The fifth ²P° level of Ar¹⁵⁺, by projecting the repulsion

Ar¹⁵⁺ has three electrons around a clamped point nucleus of charge Z = 18. In the continuum, H = Σᵢ(pᵢ²/2 − 18/rᵢ) + Σᵢ<ⱼ 1/rᵢⱼ hartree. The sector ²P° has spin 1/2, L = 1 and odd parity, with multiplets at E₁ ≤ E₂ ≤ …. Enclose E₅.

Bounds and ranges are rounded outwards (lower ends down, upper ends up), with levels without repulsion and the blocks' levels rounded down. The shares kept and each step's gap come from the printed numbers.

Without repulsion the orbitals lie at −162/n², and ²P° begins with 1s²2p at −364.5; 1s²3p at −342; 1s²4p at −334.125; 1s²5p at −330.48; 1s²6p at −328.5; 1s²7p at −327.307. So E₅ ≥ −328.5. As Z → ∞ the fifth level becomes 1s²6p. The hydrogenic Slater integrals of 1s²6p, in units of Z, are F⁰ = 5/8 for 1s²; F⁰ = 0.02748, G¹ = 0.001599 for 1s6p.

For a projector P on pair functions, Cauchy–Schwarz gives 1/r₁₂ ≥ P(P r₁₂ P)⁻¹P (Bazley). With a single function this replaces ⟨1/r₁₂⟩ by 1/⟨r₁₂⟩. At Z = 18 the three pairs of 1s²6p ²P° are:
pair | number | ⟨1/r₁₂⟩ | ⟨r₁₂⟩ | share kept
1s² ¹S | 1 | F⁰ = 11.25 | 0.1215 | 73%
1s6p ³P° | 3/2 | F⁰ − G¹/3 = 0.4850 | 2.946 | 70%
1s6p ¹P° | 1/2 | F⁰ + G¹/3 = 0.5042 | 2.946 | 67%
Summed over pairs, that keeps 8.91 of a repulsion of 12.2.

Let P cover all pairs from 1s, 2p–6p, so that an electron outside this set feels no repulsion. Lower all omitted orbitals of each l to the first of them, written for instance ≥7p (Fox). This comparison Hamiltonian splits into blocks. The inner block, with all three in the set, has 130 states, starting at −349.062, −330.481, −324.018, −321.037 and −319.432. The others have infinitely degenerate levels. Here are the lowest few, one for each symmetry of the core, which is named by its largest component:
1s² ¹S + ≥7p: −315.714 − 162/49 ≥ −319.021
1s2p ³P° + ≥2s: −198.963 − 162/4 ≥ −239.463
No such block undercuts −319.432, so E₅ ≥ −319.432.

Next we add hydrogenic shells or compact orbitals r^(l+j) exp(−36r), j = 0, 1, …, whose one-electron levels are also replaced by lower bounds. Compact (1,1) means one s and one p in all. At each step E₅ lies above the lesser of the two block columns, and below full CI in the same orbitals, all verified in interval arithmetic. Gaps are relative to 12.045, the best CI energy's rise above −328.5, and times leave out the integrals and the other moves.
step | added | states | inner block's fifth level | lowest other block | CI | gap | seconds | other moves tried, and their gaps
1 | 1s, 2p–6p | 130 | −319.432 | ¹S + ≥7p at −319.021 | −315.941 | 29% | 0.06 | –
2 | compact (1,1) | 240 | −317.424 | ¹S + ≥7p at −317.016 | −316.013 | 12% | 0.08 | 7p: 26%
3 | compact (2,2,1) | 469 | −317.003 | ¹S + ≥7p at −316.600 | −316.093 | 7.6% | 0.09 | 7p: 9.0%
4 | 7p | 656 | −316.969 | ¹S + ≥8p at −315.825 | −316.376 | 4.9% | 0.09 | compact (3,3,2,1): 6.2%; 3d: 7.6%
5 | compact (3,3,2,1) | 1262 | −316.840 | ¹S + ≥8p at −315.706 | −316.401 | 3.6% | 0.1 | 8p: 4.6%; 3d: 4.9%
6 | compact (5,4,3,2) | 2444 | −316.772 | ¹S + ≥8p at −315.647 | −316.412 | 3.0% | 0.2 | 8p: 3.3%; 3d: 3.6%
7 | compact (7,6,5,4,3) | 7536 | −316.687 | ¹S + ≥8p at −315.583 | −316.426 | 2.2% | 0.9 | 8p: 2.7%; 3d: 3.0%
8 | 8p | 8429 | −316.672 | ¹S + ≥9p at −315.051 | −316.444 | 1.9% | 0.9 | 3d: 2.2%
9 | 9p | 9408 | −316.664 | ¹S + ≥10p at −314.671 | −316.452 | 1.8% | 1 | 3d: 1.9%
10 | 10p | 10479 | −316.663 | ¹S + ≥11p at −314.390 | −316.455 | 1.7% | 5.0 | 3d: 1.8%
Thus −316.663 ≤ E₅ ≤ −316.455, from step 10.

These diagnostics are uncertified, and use unrounded values. The last CI state's repulsion of 11.8 comes mainly from the pair symmetries below. The fourth column is the share that the projection misses in each step's own CI state. The last is how far the fifth inner level, whichever state that then is, falls if this symmetry's repulsion is dropped.
symmetry | pairs | repulsion | missed at steps 1–10 | fall
¹S | 1.00 | 10.9 | 26%, 6.5%, 3.3%, 3.3%, 2.4%, 1.9%, 1.3%, 1.3%, 1.3%, 1.3% | 10.9
³P° | 1.50 | 0.668 | 36%, 26%, 18%, 6.6%, 4.1%, 2.7%, 1.3%, 0.95%, 0.79%, 0.71% | 0.653
¹P° | 0.50 | 0.232 | 41%, 28%, 18%, 7.1%, 4.4%, 3.0%, 1.5%, 1.1%, 0.98%, 0.90% | 0.220
In all 0.15 is missed, 95% of it in ¹S pairs, against a last gap of 0.208. Traces aside, the CI state (in brackets, the inner block's) has 2.000 (2.000) s and 1.000 (1.000) p electrons, and in unscreened orbitals it includes 78% (84%) 1s²6p, 15% (9.4%) 1s²7p, 4.8% (3.9%) 1s²5p and 1.2% (0.68%) 1s²8p.

The ²P° continuum starts at the lowest ¹S level of Ar¹⁶⁺, which a separate calculation puts in [−312.91, −312.90]. So E₅ is bound by 3.54 to 3.77 hartree (96.3 to 102.6 eV). Step 10's other eigenvalues put E₁ in [−345.522, −345.344], E₂ in [−327.441, −327.246], E₃ in [−321.143, −320.943] and E₄ in [−318.238, −318.033]. With the inner block's next level in place of its fifth, the lower bound on E₆ first clears −316.455 at step 4, with −316.011, and reaches −315.713 at step 10, which proves E₆ − E₅ ≥ 0.742.

Beyond first order, Δ = E₅ + (73/72)Z² − 0.67943Z lies in [−0.393, −0.184]. Projection and CI at other charges give:
Si¹¹⁺, Z = 14 (1s, 2p–10p + 25 compact): E₅ in [−189.553, −189.401], Δ in [−0.343, −0.190]
Fe²³⁺, Z = 26 (1s, 2p–10p + 25 compact): E₅ in [−668.206, −667.902], Δ in [−0.483, −0.178]